A one-dimensional complex A₂B with contact forces

The real line holds two bosons A of mass 1 and charge −1 and one particle B of mass 9 and charge 1. H = Σpᵢ²/2mᵢ + Σgᵢⱼδ(xᵢ − xⱼ) over three pairs (ħ = 1), with the charges' products g(AA) = 1 and g(AB) = −1. Is A₂B stable, and where is the bottom E of its spectrum?

Decimal bounds, including those on the margin of stability, are rounded outwards (lower ones down, upper ones up). Percentages come from the printed bounds.

A pair of reduced mass μ has the cusp exp(−κ|x|), with κ = −μg: κ(AA) = −1 × 1/2 = −1/2 and κ(AB) = 1 × 9/10 = 9/10. So AB is bound at −½ × 9/10 × 1 = −9/20.

Hall–Post: the internal kinetic energy is the sum of the pairs' relative ones with weights (mᵢ + mⱼ)/11, and each weight divides that pair's energy. Dropping the AA repulsion leaves E ≥ −2 × (9/20)/(10/11) = −99/100 = −0.9900.

Barta: E is at least the least Hψ/ψ of any positive ψ. The product ψ of the three cusps cancels every δ, and decays in each gap at the rate a = Σκ of the pairs spanning it. With vᵢ = −∂ᵢ ln ψ/mᵢ, the two orderings up to reflection have
ordering | a | v | Hψ/ψ = −Σ½mv² | probability
AAB | 2/5, 9/5 | −2/5, −7/5, 1/5 | −2/25 − 49/50 − 9/50 = −31/25 | 4/13
ABA | 2/5, 2/5 | −2/5, 0, 2/5 | −2/25 − 2/25 = −4/25 | 9/13
The least value, in AAB, proves E ≥ −31/25 = −1.2400. The probabilities go as 1/Πa, halved for ABA with no separate mirror image, and averaging gives E ≤ −32/65 ≤ −0.4923.

The v need not be a gradient. Squaring ∂ᵢ + mᵢvᵢ proves E ≥ −max Σ½mv² whenever the separation speeds of two neighbours, before and after their exchange, add up to at least −2g: −2 for AA and 2 for AB. The optimum rounds to this, with v reversed and negated in mirror images.
ordering | v | Σ½mv²
AAB | −0.07, −1.07, 0.13 | 0.65095
ABA | −0.8, 0, 0.8 | 0.64
In AAB, for instance, AA has 2 × (−1) = −2 and AB has 1.2 + 0.8 = 2 with ABA. Hence E ≥ −0.65095.

For an upper bound, let the rate in a gap depend freely on the two groups that it separates: a = 0.58 for A–AB and 1.6 for B–A₂.
ordering | probability | v | Σ½mv² | contacts Σga
AAB | 0.4203 | −0.58, −1.02, 8/45 | 0.8306 | 0.58 − 1.6 = −1.02
ABA | 0.5797 | −0.58, 0, 0.58 | 0.3364 | −0.58 − 0.58 = −1.16
The unrounded entries give E ≤ −0.5570, and sums of 3, 8 and 24 such functions, with identical particles told apart and then symmetrized, give −0.5765, −0.5820 and −0.5828 (0.38 s).

Against E ≤ −0.5828, relative gaps are 70% for Hall–Post, 113% for Barta and 11% for the unrounded v, whose bound is −0.6464 (4 ms). Dropping the AA repulsion lowers that to −0.903. Uncertified, the optimum's multipliers (and the trial state) give probability 0.415 (0.532) to ABA and 0.585 (0.468) to AAB, while ⟨δ⟩ is 0.04 (0.20) for AA and 0.67 (0.68) for AB.

Thresholds are −9/20 for A + AB and 0 for B + A₂. So A₂B is stable, by at least 0.1328 and at most 0.1964, against A + AB.